Covering a molecule with small reduced density matrices: 6 electrons in 6 orbitals of BAs at 3.70 Å

BAs, with its nuclei 3.70 Å apart along z. We keep 6 electrons in 6 localized ROHF/def2-SVP orbitals of the triplet, and freeze the other 32. Filled in the mean field: 1 = s(B), 2 = px(As). Half filled: 3 = py(As), 4 = pz(B). Empty: 5 = px(B), 6 = pz(As).

H = Σ h_pq E_pq + ½ Σ (pq|rs)(E_pq E_rs − δ_qr E_ps), where E_pq = a_p†a_q + b_p†b_q, and a and b annihilate up and down electrons. Our bounds are for this finite model, defined by these rounded integrals, with h_pq = h_qp, (pq|rs) = (qp|rs) = (rs|pq) and all others zero. All energies are in millihartree.
h11 = −1768, h22 = −1428, h33 = −1433, h44 = −1542, h55 = −1538, h66 = −1465, h14 = −61, h16 = −28, h25 = −6, h46 = −2
(11|11) = 454, (11|22) = 141, (11|33) = 141, (11|44) = 425, (11|55) = 449, (11|66) = 171, (22|22) = 384, (22|33) = 343, (22|44) = 150, (22|55) = 137, (22|66) = 335, (33|33) = 390, (33|44) = 150, (33|55) = 137, (33|66) = 337, (44|44) = 430, (44|55) = 407, (44|66) = 182, (55|55) = 480, (55|66) = 165, (66|66) = 373
(14|14) = 89, (15|15) = 94, (16|16) = 8, (23|23) = 22, (24|24) = 1, (25|25) = 1, (26|26) = 21, (34|34) = 1, (36|36) = 22, (45|45) = 23, (46|46) = 24, (56|56) = 2
(11|14) = −1, (11|16) = 27, (11|25) = 11, (11|46) = 63, (22|14) = 24, (22|16) = −7, (22|25) = −12, (22|46) = −37, (33|14) = 24, (33|16) = −8, (33|25) = −10, (33|46) = −38, (44|14) = −10, (44|16) = 19, (44|25) = 9, (44|46) = 60, (55|14) = −7, (55|16) = 26, (55|25) = 12, (55|46) = 60, (66|14) = 30, (66|16) = −6, (66|25) = −8, (66|46) = −38
(12|15) = 4, (12|26) = −1, (13|36) = −1, (14|16) = 18, (14|46) = −5, (15|24) = 1, (15|26) = −2, (15|45) = −4, (15|56) = 8, (16|25) = 1, (16|46) = 8, (23|35) = −1, (24|26) = −4, (24|45) = 1, (25|46) = 4, (26|45) = −1, (26|56) = −1, (34|36) = −4, (45|56) = 5

We want to raise a lower bound on the energy E of the lowest triplet by treating small clusters of orbitals exactly. Which clusters should they be, and how much does it matter that they agree where they overlap? The variational 2-RDM (two-electron reduced density matrix) lower bound, or bootstrap, is a semidefinite program. Its unknowns are the one- and two-body moments (expectation values), and it minimizes ⟨H⟩ under conditions that the true state meets. The moments that it finds, the minimizer, need not be those of any state. They can be taken real, and averaged over spin rotations and the changes of orbitals' signs that leave H unchanged. For an open shell, averaging over rotations makes the program smaller but the bound weaker. We start with the sum rules ⟨N⟩ = 6, ⟨E_pq N⟩ = 6⟨E_pq⟩ and ⟨S²⟩ = 2, and with ⟨O†O⟩ ≥ 0 for every O that removes two electrons (the P condition), adds two (Q) or moves one (G). At each step we try several further conditions, and keep the cheapest that gains at least half as much as the best.

For orbital 1, say, α1 = a1†a1, β1 = b1†b1, α1′ = 1 − α1, n1 = E11, q1 = n1 − 1, S1 is its spin, and z1 and s1 project on zero and single occupation. A configuration lists the number of electrons in each orbital. The upper bound comes from a truncated configuration-interaction (CI) trial state, here CI in the configurations 211101, 211200, 011121, 011220, 211002 and 111201, at −5912.454. Its main configurations, with their weights rounded down, are 211101 83.0%, 211200 13.3%, 011121 2.8%, 011220 0.42%, 211002 0.34%, 111201 0.07%. We build several such states with the help of full CI, which is affordable here, and pick one with a small error. Full CI also guides the search, by showing how much is left to gain. Numbers are computed in floating point unless they are called proved. Proved bounds are rounded outwards. Unproved energies and gains can be off by 1 in their last digit, as we round them so that they add up. Working uses the printed numbers, an expectation value given without working uses the unrounded moments, and a 0 may be a small number rounded.

Step 1. P, Q and G give −5926.564, which leaves a gap of 14.110. We show a few of the moments, rounded, in units of 10⁻³. We mostly pick ones that differ a lot from the trial state's, or that a test below depends on.
moment | meaning | trial state | minimizer
n5 | electrons in px(B) | 65 | 362
q4 | excess electrons in pz(B) | 135 | −118
z1 | s(B) empty | 33 | 68
S1·S4 | spin correlation of s(B) and pz(B) | 0 | 25
S2·S5 | spin correlation of px(As) and px(B) | 0 | −128
E64 | an electron from pz(B) to pz(As) | −350 | −440
E41² | a pair from s(B) to pz(B) | 0 | −125
Against the trial state, the minimizer changes the terms of H that move no electrons by +22.78. Among the others, it saves most on moving an electron from pz(B) to pz(As) (−14.18), then a pair from s(B) to pz(B) (−11.16), then an electron from s(B) to pz(As) (−5.66).

Erdahl's T1 condition is ⟨O†O + OO†⟩ ≥ 0 for any sum O of products of three annihilators. The three-body terms cancel. T2 is like T1, but for products of a creator followed by two annihilators. The negative eigenvalues of the whole T1 matrix, over spin orbitals, add up to −1040 in those units, with most weight on products of the orbitals 156 (12%), 145 (11%), 146 (9%) and 246 (5%). Those of T2 add up to −3472, led by 4†46 (6%), 1†14 (4%), 1†16 (4%) and 1†12 (3%).

To find the numbered tests, we scan thousands of simple inequalities at the minimizer, and pick a few that it breaks, favouring short ones with a large estimated gain.

(1) The spin of pz(B) can couple to s(B) only while that holds one electron, and S1·S4 is −¾ in a singlet and ¼ in a triplet. So S1·S4 ≤ ¼ s1.
⟨¼ s1 − S1·S4⟩ = ¼(7) − 25 = −23.25, which is impossible. The trial state gives 0.2.

(2) W = S1·S6 − 3 S1·S4 vanishes unless s(B) has an unpaired electron. If only orbital 6 has one too, W ≥ −¾, and if only 4 has, W ≥ −¾. If both have, W is −½ in the quartet and ½ ± ½√13 in the doublets. So, rounding down, W ≥ −(11/8) s1.
⟨(11/8) s1 + S1·S6 − 3 S1·S4⟩ = (11/8)(7) + (−32) − 3(25) ≈ −97, which is impossible. The trial state gives 0.7.

We can ask that a few orbitals have a positive reduced density matrix, with only the electron numbers and spins that the other orbitals can complete. Its higher moments are new unknowns, shared with any other condition on those orbitals.
A condition's cost is its number of Lagrange multipliers: one for an equation or inequality, and r(r + 1)/2 for each spin block with r rows, which makes 2034 for P, Q and G. Its least eigenvalue is that of its matrix at the current minimizer, in the moments' units, with a row for each distinct product of operators. Its gain is the rise in the bound when we add it and solve again. A density matrix has a row for each allowed state. Higher moments are chosen to make the least eigenvalue as large as possible, even where kept conditions share them.
We rank the small sets of orbitals by an estimate of their gain, and try the leading ones and a few others.
condition | cost | least eigenvalue | gain
density matrix of {1,4} | 15 | −13 | 3.024
density matrix of {1,3,4} | 103 | −3.1 | 3.147
density matrix of {1,4,5} | 103 | −3.2 | 4.865
density matrix of {1,4,6} | 103 | −3.6 | 5.124
density matrix of {2,5,6} | 103 | −1.0 | 0.074
We keep the density matrix of {1,4}, and the gap falls to 11.086.

T2′ extends T2 by letting each of its two squares add its own single annihilators, on any of the same orbitals, to O. Braces limit O to some orbitals. Doublet or quartet limits O to that spin. Occupation probabilities are only the diagonal of a density matrix: each pattern of up and down electrons on the orbitals gets a nonnegative probability. Three-positivity is ⟨O†O⟩ ≥ 0 for every O with terms of degree one and three, with the three-body moments as new unknowns.
How much of that density matrix was needed? Each of these follows from it, and is tried in its place.
condition | cost | least eigenvalue | gain | part of its gain
T1 on {1,4} | 3 | 78 | 0.000 | 0%
quartet T2 on {1,4} | 3 | 20 | 0.000 | 0%
density matrices of {1} and {4} | 6 | 3.7 | 0.000 | 0%
occupation probabilities of {1,4} | 10 | −3.2 | 1.135 | 38%
T2′ on {1,4} | 81 | −35 | 2.743 | 91%
T1 on {1,4} plus T2′ on {1,4} | 84 | – | 2.743 | 91%
three-positivity on {1,4} | 122 | −19 | 2.788 | 92%

Step 2. The unit is now 10⁻⁴.
moment | meaning | trial state | minimizer
n5 | electrons in px(B) | 653 | 4371
z1 | s(B) empty | 327 | 552
S1·S6 | spin correlation of s(B) and pz(As) | −3 | −373
S2·S5 | spin correlation of px(As) and px(B) | 0 | −2143
E41² | a pair from s(B) to pz(B) | 0 | −1635

(3) The spin of s(B) can't pair fully with px(As) and pz(As) at once. They have spin j ≤ 1, and its product with a spin ½ is at least −(j + 1)/2. So S1·(S2 + S6) ≥ −s1.
⟨s1 + S1·S2 + S1·S6⟩ = 135 + (−257) + (−373) = −495, which is impossible. The trial state gives 1.2.

(4) X = β1′ + α6 − α1′ takes integer values, so X(X − 1) ≥ 0.
⟨½X(X − 1)⟩ = ⟨α1′ − α1′β1′ − α1′α6 + β1′α6⟩ = 619 − 552 − 442 + 194 = −181, which is impossible. The trial state gives 1.5.

An independent density matrix keeps its higher moments to itself, which matters only if it has two or more orbitals in common with another.
condition | cost | least eigenvalue | gain if independent | gain
density matrix of {1,6} | 15 | −46 | – | 0.453
density matrix of {1,2,5} | 103 | −17 | – | 1.583
density matrix of {1,2,6} | 103 | −16 | – | 0.650
density matrix of {1,3,5} | 103 | −14 | – | 1.177
density matrix of {1,4,5} | 103 | −15 | 1.841 | 1.841
density matrix of {1,4,6} | 103 | −31 | 2.100 | 2.100
density matrix of {1,5,6} | 103 | −17 | – | 2.475
We keep the density matrix of {1,5,6}, and the gap falls to 8.611.

Step 3.
moment | meaning | trial state | minimizer
n5 | electrons in px(B) | 653 | 2777
q3q6 | excess electrons in py(As) times excess electrons in pz(As) | 0 | 50
S2·S5 | spin correlation of px(As) and px(B) | 0 | −1047
E64 | an electron from pz(B) to pz(As) | −3504 | −4433
E63² | a pair from py(As) to pz(As) | 0 | −107

The negative eigenvalues of T1 add up to −7937, led by 145 (11%), 156 (8%), 346 (6%) and 235 (6%). Those of T2 add up to −32913, led by 4†46 (7%), 4†24 (4%), 4†34 (4%) and 6†36 (3%).

(5) An orbital that is empty or doubly occupied acts as a spin ½ (Anderson's pseudospin), which adding a pair flips. W = ¼[(n3 − 1)(n6 − 1) − (E36² + E63²)] is a product of the pseudospins of py(As) and pz(As). It is ¼ or −¾ if neither is singly occupied, and otherwise 0. So W ≤ ¼(1 − s3).
⟨¼(1 − s3) − W⟩ = ⟨¼ − ¼ s3 − ¼ q3q6 + ½ E63²⟩ = 2500 − ¼(9967) − ¼(50) + ½(−107) ≈ −58, which is impossible. The trial state gives 0.

condition | cost | least eigenvalue | gain if independent | gain
density matrix of {3,6} | 15 | −29 | – | 0.057
density matrix of {1,2,5} | 103 | −9.2 | 0.325 | 0.340
density matrix of {1,4,5} | 103 | −9.3 | 0.496 | 0.592
density matrix of {1,4,6} | 103 | −23 | 1.260 | 1.279
density matrix of {2,4,6} | 103 | −38 | – | 0.981
density matrix of {3,4,6} | 103 | −34 | – | 1.038
We keep the density matrix of {1,4,6}, and the gap falls to 7.332.

Step 4.
moment | meaning | trial state | minimizer
q4 | excess electrons in pz(B) | 1346 | −522
s4 | pz(B) singly occupied | 8585 | 7187
S2·S5 | spin correlation of px(As) and px(B) | 0 | −938
S4·S6 | spin correlation of pz(B) and pz(As) | −4130 | −5080
E64 | an electron from pz(B) to pz(As) | −3504 | −4346
Against the trial state, the minimizer changes the terms of H that move no electrons by +18.68. Among the others, it saves most on moving an electron from pz(B) to pz(As) (−15.22), then a pair from s(B) to pz(B) (−6.40).

(6) W = 2 S4·S6 + S2·S4 vanishes unless pz(B) has an unpaired electron. If only orbital 6 has one too, W ≥ −3/2, and if only 2 has, W ≥ −¾. If both have, W is ¾ in the quartet and −¾ ± ½√3 in the doublets. So, rounding down, W ≥ −(13/8) s4.
⟨(13/8) s4 + 2 S4·S6 + S2·S4⟩ = (13/8)(7187) + 2(−5080) + (−2576) ≈ −1057, which is impossible. The trial state gives 2427.

condition | cost | least eigenvalue | gain if independent | gain
density matrix of {1,2,4} | 103 | −4.7 | 0.108 | 0.120
density matrix of {1,3,6} | 103 | −8.6 | 0.062 | 0.064
density matrix of {2,4,6} | 103 | −34 | 1.207 | 1.224
density matrix of {3,4,6} | 103 | −37 | 1.478 | 1.484
The last addition has raised the gain of the density matrix of {2,4,6} from 0.981 to 1.224. We keep the density matrix of {3,4,6}, and the gap falls to 5.848.

Step 5.
moment | meaning | trial state | minimizer
q4 | excess electrons in pz(B) | 1346 | −686
s2 | px(As) singly occupied | 10000 | 9838
q2q4 | excess electrons in px(As) times excess electrons in pz(B) | 0 | −287
S2·S5 | spin correlation of px(As) and px(B) | 0 | −1062
E41² | a pair from s(B) to pz(B) | 0 | −725

The negative eigenvalues of T1 add up to −6718, led by 145 (13%), 224 (12%), 156 (12%) and 234 (9%). Those of T2 add up to −25254, led by 1†14 (4%), 1†13 (4%), 4†46 (4%) and 2†15 (4%).

(7) X = α2 + β2 + α4 − 1 takes integer values, so X(X − 1) ≥ 0.
⟨½X(X − 1)⟩ = ⟨1 − α2 − β2 − α4 + α2β2 + α2α4 + β2α4⟩ = 10000 − 5064 − 5064 − 4657 + 145 + 1314 + 3264 = −62, which is impossible. The trial state gives 0.

condition | cost | least eigenvalue | gain if independent | gain
density matrix of {2,4} | 15 | −16 | – | 0.075
density matrix of {1,2,3} | 103 | −7.1 | – | 0.018
density matrix of {1,2,4} | 103 | −6.3 | 0.155 | 0.160
density matrix of {1,3,6} | 103 | −15 | 0.126 | 0.130
density matrix of {2,3,5} | 103 | −47 | – | 0.212
density matrix of {2,4,6} | 103 | −21 | 0.672 | 0.680
We keep the density matrix of {2,4,6}, and the gap falls to 5.168.

These five additions cost 427. Leaving out each addition in turn would lose 0.000, 1.850, 1.813, 0.940 and 0.680. So the density matrix of {1,4} could now be dropped. For comparison, P, Q and G would leave 3.269 with the density matrices of all triples at a cost of 2060, or 3.360 with all of T1 at a cost of 2695, or 2.705 with all of T2′ at a cost of 30201.

For the member of the multiplet with Sz = S, which S₊ annihilates, instead of the average over rotations, P, Q and G alone would cost 5772 and leave an energy gap of 9.222.

For the conditions that we kept, the Lagrange multipliers write H as a constant plus terms with nonnegative expectation values (a sum-of-squares certificate, too long to print). Rounding them and the trial state, checking in exact arithmetic and rounding the result outwards proves −5917.623 ≤ E ≤ −5912.454.
Evaluating the certificate in the trial state shows where the remaining gap is, rounded so as to add up: 1.009 in P, 1.024 in Q, 1.960 in G, 0.192 in the density matrix of {1,5,6}, 0.279 in the density matrix of {1,4,6}, 0.565 in the density matrix of {3,4,6} and 0.139 in the density matrix of {2,4,6}. The other condition has under 0.001. Full CI gives −5913.557, so 1.103 of the gap is the trial state's own error.